The vertical singlet–triplet gap of tropolone, by partitioning

Tropolone, C₇H₆O₂, has the SMILES O=c1cccccc1O, whose order numbers its heavy atoms. It is held planar, with these (y, z) in Å: O1 (−1.55, 2.24), C2 (−0.94, 1.15), C3 (−1.62, −0.12), C4 (−1.12, −1.40), C5 (0.22, −1.86), C6 (1.37, −1.10), C7 (1.52, 0.30), C8 (0.55, 1.28), O9 (0.91, 2.56), H on O9 (0.03, 3.04). The other hydrogens lie on the outer bisectors, with C–H = 1.09 Å. Ĥ is the Coulomb Hamiltonian of 8 of its 10 valence π electrons (56 electrons in all are frozen) in 8 orbitals: π₂² π₃² π₄² π₅² of Hartree–Fock (RHF) in 6-31G, and the 4 virtual π combinations closest to the STO-3G space. Its rounded integrals define a finite-basis problem, not the continuum one. Energies are in mEh, with totals counted from E(RHF) = −418.079 Eh. The Fock levels are π₂ −534 (31% each on O1 and O9), π₃ −486 (27% on C5), π₄ −391 (26% on C7), π₅ −308 (22% on C5), π₆ 115 (26% on C6), π₇ 130 (28% on C2), π₈ 384 (26% on C8) and π₉ 386 (27% on C4). Percentages are uncertified weights of orbitals on atoms and, below, of vectors in excitations i → a of the RHF determinant (only the largest are listed). The active orbitals are then relaxed to minimize the mean energy of the two states below (CASSCF), and keep their names.

Bound G = E(triplet) − E(singlet) between the lowest states of each spin in these orbitals (labels in Cs), from growing sets of perturbatively selected configurations. Bounds are rounded outwards. Widths are taken from the printed bounds; other table entries, intermediate steps and diagnostics use unrounded values.

As an exception, the bounds on G come from the printed bounds on the two energies. The Ritz bound U is rounded up.

Each set starts from the heaviest configuration in its spin's lowest state, as found by an untimed diagonalization. The kept configurations give a Ritz bound U, with residual r. Replacing Ĥ's block among the others by anything smaller gives a lower bound, as a small Schur complement. Two choices are a flat floor q, and a scaled diagonal U + κ(D − U), with D each configuration's mean energy. The best q and κ are found from that whole block, and proved by Cholesky factorizations. For small r, the scaled bound is usually about U − e₂/κ, where e₂ = Σr²/(D − U) is the second-order correction.

The singlet (1764 ¹A′ states) starts from RHF's occupations. Its largest second-order terms are 10.1 (π₄ π₅ → π₆ π₇), 8.53 (π₅² → π₇²) and 6.58 (π₅² → π₆²). With a residual norm of 255.02 and q = 78, the flat bound is 40.56 − √(37.44² + 255.02²) ≈ −217.2.
kept | ms | U | ‖r‖ | q | flat bound | e₂ | κ | scaled bound | state that limits κ
1 | 2700 | 3.2 | 255 | 78 | −217.2 | 84.1 | 0.15 | −196.7 | 17% π₄ → π₆
6 | 2700 | −21.6 | 230 | 93 | −204.7 | 55.4 | 0.23 | −167.8 | 20% π₅ → π₆
28 | 2600 | −47.3 | 192 | 113 | −185.6 | 34.5 | 0.32 | −137.5 | 19% π₅ → π₆
108 | 1500 | −81.0 | 113 | 178 | −143.7 | 8.74 | 0.46 | −103.5 | 28% π₅ → π₇
314 | 2000 | −88.2 | 79.1 | 317 | −109.0 | 3.54 | 0.55 | −95.7 | 2.5% π₂ π₄² π₅ → π₆ π₇ π₈ π₉
794 | 3300 | −91.8 | 37.8 | 348 | −96.1 | 0.714 | 0.66 | −93.1 | 5.0% π₂ π₄² π₅² → π₆² π₇² π₉
With 314 kept, the scaled bound is 3.0 under the uncertified −92.719, and the flat one 16. Plain U − e₂ is no bound: with 1 kept it gives −80.9, above that −92.719.

The triplet (2352 ³A′ states) starts from π₅ → π₆. Left outside is a state that is 61% π₅ → π₇, too low for a useful κ. With a residual norm of 247.80 and q = 39, the flat bound is 79.84 − √(40.84² + 247.80²) ≈ −171.4.
kept | ms | U | ‖r‖ | q | flat bound | e₂ | κ | scaled bound | state that limits κ
1 | 2700 | 120.7 | 248 | 39 | −171.4 | – | – | – | 61% π₅ → π₇
7 | 5800 | 101.1 | 250 | 121 | −145.9 | 88.6 | 0.05 | −136.4 | 36% π₃ → π₆
34 | 4200 | 63.1 | 224 | 199 | −112.7 | 52.1 | 0.29 | −66.4 | 30% π₃ → π₇
133 | 5200 | 32.9 | 176 | 265 | −76.9 | 27.8 | 0.42 | −32.5 | 16% π₃ → π₇
402 | 4000 | 7.1 | 109 | 503 | −20.9 | 7.97 | 0.52 | −10.2 | 2.7% π₂ π₃ π₄ π₅ → π₆ π₇ π₈ π₉
1058 | 6400 | −0.7 | 60.8 | 574 | −8.4 | 2.02 | 0.64 | −4.3 | 2.1% π₂ π₃ π₅² → π₇ π₈ π₉²
With 402 kept, the scaled bound is 7.1 under the uncertified −3.113, and the flat one 18. Plain U − e₂ is no bound: with 7 kept it gives 12.5, above that −3.113. Ignoring the signs outside the kept 402, as Gershgorin's discs do, would cut κ from 0.52 to −1.44.

Row by row, with the better lower bound, G lies in [−174.6, 317.4], [−114.8, 268.9], [−19.1, 200.6], [48.5, 136.4], [78.0, 102.8] and [87.5, 92.4]. The last is [2.38, 2.52] eV, with a width of 5.5% of the uncertified |G| = 89.61 mEh. In this space the singlet is lower, as row 4 is the first to show.